The mixture A₃BC in a one-dimensional trap, with Gaussian forces

Three bosons A of mass 1, one particle B of mass 1 and one particle C of mass 6 move in ℝ, each with p²/2m + ½mx² (ħ = ω = 1). A pair at distance r has V = 0.5 exp(−r²/2.25) for AA, V = exp(−r²/2.25) for AB, V = −exp(−r²/2.25) for AC and V = −1.5 exp(−r²/2.25) for BC. E is the ground-state energy.

Bounds, including those on the pairs' levels, are rounded outwards (lower ones down, upper ones up). The gap and percentages come from the printed numbers.

The total mass is 3 + 1 + 6 = 10. Post's identity makes H − 1/2 a sum of pair terms ½wp² + ½kr² + V, with k = mm′/10 and w = (m + m′)²/(10mm′). Bazley's projection certifies their levels.
pair | number | k | w | √(wk) | first order | level ≥
AA | 3 | 1/10 | 2/5 | 0.2000 | 0.1000 + 0.3638 | 0.4025
AB | 3 | 1/10 | 2/5 | 0.2000 | 0.1000 + 0.7276 | 0.5472
AC | 3 | 3/5 | 49/60 | 0.7000 | 0.3500 − 0.8115 | −0.4848
BC | 1 | 3/5 | 49/60 | 0.7000 | 0.3500 − 1.2173 | −0.9150
So E ≥ 0.5 + 3 × 0.4025 + 3 × 0.5472 − 3 × 0.4848 − 0.9150 = 0.9797.

The internal kinetic energy of A₃ can be reshared, since any normalized mix of pᵢ − P/N, pⱼ − P′/N′ and two species' relative momentum is conjugate to r, with P and P′ their total momenta. A share s from N bosons of total mass M gives like pairs w = 4s/M, and n unlike pairs √w = Σ√(s(N − 1)²/Mn) + √((M + M′)²/10MM′n). A gives 0.15 (was 3/10) to AA, 0.14 (was 1/10) to AB and 0.71 (was 3/5) to AC (0.33 s to optimize).
pair | w, rounded down | √(wk) | first order | level ≥
AA | 0.15 × 4/3 ≥ 0.20000 | 0.1414 | 0.0707 + 0.3918 | 0.3801
AB | [√(0.14 × 4/9) + √(8/45)]² ≥ 0.45034 | 0.2122 | 0.1061 + 0.7174 | 0.5564
AC | [√(0.71 × 4/9) + √(3/20)]² ≥ 0.90068 | 0.7351 | 0.3676 − 0.8046 | −0.4605
BC | 49/60 ≥ 0.81666 | 0.7000 | 0.3500 − 1.2173 | −0.9150
Now E ≥ 0.5 + 3 × 0.3801 + 3 × 0.5564 − 3 × 0.4605 − 0.9150 = 1.0130.

From above take exp(−½Σar²), with a = 0.033 for AA, −0.038 for AB, 0.79 for AC and 0.89 for BC. A pair has ⟨r²⟩ = (1/2)R and ⟨exp(−r²/2.25)⟩ = (1 + R/2.25)^(−1/2), where R is its resistance in a network of conductances a. Modes within A have stiffness 3 × 0.033 − 1 × 0.038 + 1 × 0.79 = 0.851. Energies are rounded up.
pair | R | (1/4)a(1/m + 1/m′) | (1/4)kR | ⟨V⟩ | all such pairs
AA | 2/0.851 ≈ 2.350 | 0.0165 | 0.0588 | 0.3497 | 1.2750
AB | (2/3)/0.851 + 1/0.53302 ≈ 2.6595 | −0.0190 | 0.0665 | 0.6770 | 2.1735
AC | (2/3)/0.851 + 1/2.239 ≈ 1.230 | 0.2305 | 0.1845 | −0.8040 | −1.1670
BC | 1/0.77024 ≈ 1.2983 | 0.2596 | 0.1948 | −1.1944 | −0.7400
With the centre of mass, E ≤ 2.0415.

So 1.0130 ≤ E ≤ 2.0415. The gap 1.0285 is 15% of the trial state's Σ|⟨V⟩| = 6.69, and resharing closed 3% of Post's. Gaussians of the unrounded widths overshoot the reshared levels by totals of 0.1490 for AA, 0.6883 for AB, 0.0722 for AC and 0.0727 for BC, leaving 0.0463 for the trial state's extra kinetic energy and rounding. Attraction wins, as E is below the free 2.5.

Changing only AB gives:
V for AB | A's share to AB | Post | reshared | upper
−exp(−r²/2.25) | 0.3 | −2.807 | −2.725 | −2.463
0.5 exp(−r²/2.25) | 0.039 | 0.545 | 0.586 | 0.989
2 exp(−r²/2.25) | 0.24 | 1.328 | 1.384 | 3.910